The best shape of cluster for the Hubbard model on the ladder with decorated rungs at n = 1/3

Spin-½ electrons move on an infinite one-dimensional lattice with sites A, B and C in each cell. Each cell's bonds, with the far end's cell offset in brackets, are of two types:
  α (legs): A–A(1), C–C(1)
  β (rungs): A–B, B–C
Coordination numbers are 3 for A and C, and 2 for B.

  H = −Σ_bonds t T_ij + Σ_sites U d_i,

with T_ij = Σ_σ (c†_iσ c_jσ + h.c.), n_i = n_i↑ + n_i↓ and d_i = n_i↑ n_i↓. Here t = 1 and U = 12. There are n = 1/3 electrons per site, or 1 per cell, and e is the ground-state energy per site.

Which of these clusters of five sites gives the highest lower bound on e? Sites are named by position, so B1 is site B of cell 1.
  (a) A0 B0 A1 A2 A3
  (b) A0 A1 B1 A2 A3
  (c) A0 B0 A1 A2 B2
  (d) A0 B0 C0 A1 A2
  (e) A0 B0 A1 B1 A2
  (f) A0 A1 B1 C1 A2
  (g) A0 B0 C0 A1 B1
  (h) A0 B0 C0 A1 C1

Bounds are rounded outwards (lower ones down, upper ones up). Gaps come from the printed numbers.

Averaging a ground state over the lattice's symmetries keeps its energy and gives equivalent terms equal means. The equivalent sites are A ~ C. So if a cluster operator h has the same total coefficient, for each type of term, as one cell of H − μ Σ n_i, then 3e − μ = ⟨h⟩, which is at least the lowest level λ of h over all sectors of particle number and Sᶻ. Each bound has its own best μ, and a cluster's means refer to a mixture of the lowest states of h with the right density. A cell has two α bonds and two β bonds, so with the sites numbered as listed, equal weights are:
cluster | bonds | shape | weight of a bond (α, β) | of a site (A, B)
(a) | α 13 34 45, β 12 | path | 2/3, 2 | 1/2, 1
(b) | α 12 24 45, β 23 | tree | 2/3, 2 | 1/2, 1
(c) | α 13 34, β 12 45 | path | 1, 1 | 2/3, 1/2
(d) | α 14 45, β 12 23 | path | 1, 1 | 1/2, 1
(e) | α 13 35, β 12 34 | tree | 1, 1 | 2/3, 1/2
(f) | α 12 25, β 23 34 | tree | 1, 1 | 1/2, 1
(g) | α 14, β 12 23 45 | path | 2, 2/3 | 2/3, 1/2
(h) | α 14 35, β 12 23 | path | 1, 1 | 1/2, 1

Upper bounds come from trial states. Uncorrelated sites, filled at random so as to minimize just the on-site terms, have energy 0. A Hartree–Fock state (local spins up to 0.19, a net spin of 0.17 per site) gives e ≤ −0.6187. Matrix-product states of bond dimension 16, 40 and 100 give e ≤ −0.6497, −0.6562 and −0.6579. A gap is the distance from a lower bound to −0.6579, relative to the energy 0.6579 gained over the uncorrelated sites.

Each bound is at its best μ. N lists the particle numbers in one optimal mixture, with uncertified probabilities.
cluster | equal weights | optimized weights | gap | N | seconds
(a) | −0.9102 | −0.8256 | 25% | 1 (0.27), 2 (0.73) | 0.1
(b) | −0.9253 | −0.8092 | 23% | 1 (0.27), 2 (0.73) | 0.1
(c) | −0.8146 | −0.8134 | 24% | 1 (0.37), 2 (0.63) | 0.1
(d) | −0.8428 | −0.8083 | 23% | 1 (0.25), 2 (0.75) | 0.1
(e) | −0.8401 | −0.7984 | 21% | 1 (0.37), 2 (0.63) | 0.1
(f) | −0.8578 | −0.7965 | 21% | 1 (0.25), 2 (0.75) | 0.1
(g) | −0.9188 | −0.8330 | 27% | 1 (0.41), 2 (0.59) | 0.1
(h) | −0.8497 | −0.8328 | 27% | 1 (0.19), 2 (0.81) | 0.1

Cluster (f) is best after optimization, while with equal weights (c) is best. Reweighting helps (b) most, by 0.1161.

The weights of (g), at μ = −1.82, round to
  h = −2 T_14 − T_12 − 0.55 T_23 − 0.45 T_45 + 12.36 d_1 + 2.63 d_3 + 9.01 d_4 + 9.5 d_2 + 2.5 d_5 + 1.82 n_1 + 0.26 n_3 + 1.56 n_4 + 1.51 n_2 + 0.31 n_5.
With 0, 1, 2, … electrons the lowest levels are about 0.00, −0.680, −0.678, −0.36, 0.83, 3.26, 6.17, 9.62, 19.92, 31.65, 46.92. The proved minimum gives e ≥ [−0.6802 − 1.82]/3 = −0.8334. A separate certificate, not shown, has less rounded coefficients, and its own minimum over all particle numbers gives −0.8330.

The weights of (e), at μ = −1.76, round to
  h = −1.22 T_13 − 0.78 T_35 − 0.85 T_12 − 1.15 T_34 + 7.7 d_1 + 12.89 d_3 + 3.41 d_5 + 4.57 d_2 + 7.43 d_4 + 1.23 n_1 + 1.86 n_3 + 0.43 n_5 + 0.78 n_2 + 0.98 n_4.
The levels are about 0.00, −0.633, −0.636, −0.02, 1.26, 3.68, 7.75, 13.35, 21.62, 31.32, 46.56. The proved minimum gives e ≥ [−0.6362 − 1.76]/3 ≥ −0.7988. A separate certificate with less rounded coefficients gives −0.7984.

For (f), at μ = −1.77, h is the sum over rows of the coefficient times the average of the operators.
operators | equal share | mean at equal shares (uncertified) | optimized coefficient, rounded
T_ij on β bonds, total −2:
  T_23 | 1/2 | 0.68 | −1.38
  T_34 | 1/2 | 0.52 | −0.62
d_i on A and C, total 24:
  d_1, d_5 | 1/2 | 0.002 | 8.45
  d_2 | 1/4 | 0.02 | 14.04
  d_4 | 1/4 | 0.0004 | 1.51
n_i on A and C, total 3.54:
  n_1, n_5 | 1/2 | 0.30 | 1.13
  n_2 | 1/4 | 0.58 | 2.01
  n_4 | 1/4 | 0.26 | 0.4
The terms that leave no choice add −2(T_12 + T_25)/2 + 12 d_3 + 1.77 n_3.
The levels are about 0.00, −0.621, −0.619, −0.18, 0.91, 2.78, 5.83, 10.44, 16.02, 29.78, 46.62. The proved minimum gives e ≥ [−0.6213 − 1.77]/3 = −0.7971. A separate certificate with less rounded coefficients gives −0.7965. Equal weights let ⟨n_2⟩ exceed ⟨n_4⟩ by 0.32, and the optimum brings both to about 0.37.

The gap 0.1386 of (f) splits among the terms of H by the difference of their uncertified means:
term | coefficient per site | mean in the bound | in the best trial state | part of the gap
T_ij on α bonds | −2/3 | 0.68627 | 0.47667 | 0.140
T_ij on β bonds | −2/3 | 0.55874 | 0.53651 | 0.015
d_i on A and C | 8 | 0.00356 | 0.00163 | −0.015
d_i on B | 4 | 0.00127 | 0.00111 | −0.001

Two shapes can share H, each adding its own λ. Pairing (f) with (b) gives −0.7955 and with (e) −0.7959, and pairing it with (a), (c), (d), (g) or (h) gains nothing at this precision.

Result: −0.7955 ≤ e ≤ −0.6579, a gap of 21%. The lower bound comes from pairing (f) with (b), by a separate certificate that is not shown. The best mean-field energy found, −0.6187, is too high by 0.0392 to 0.1768.

With U tripled, the optimized bounds become (a) −0.8124, (b) −0.7894, (c) −0.7957, (d) −0.7885, (e) −0.7725, (f) −0.7698, (g) −0.8225 and (h) −0.8225, so the lead is unchanged.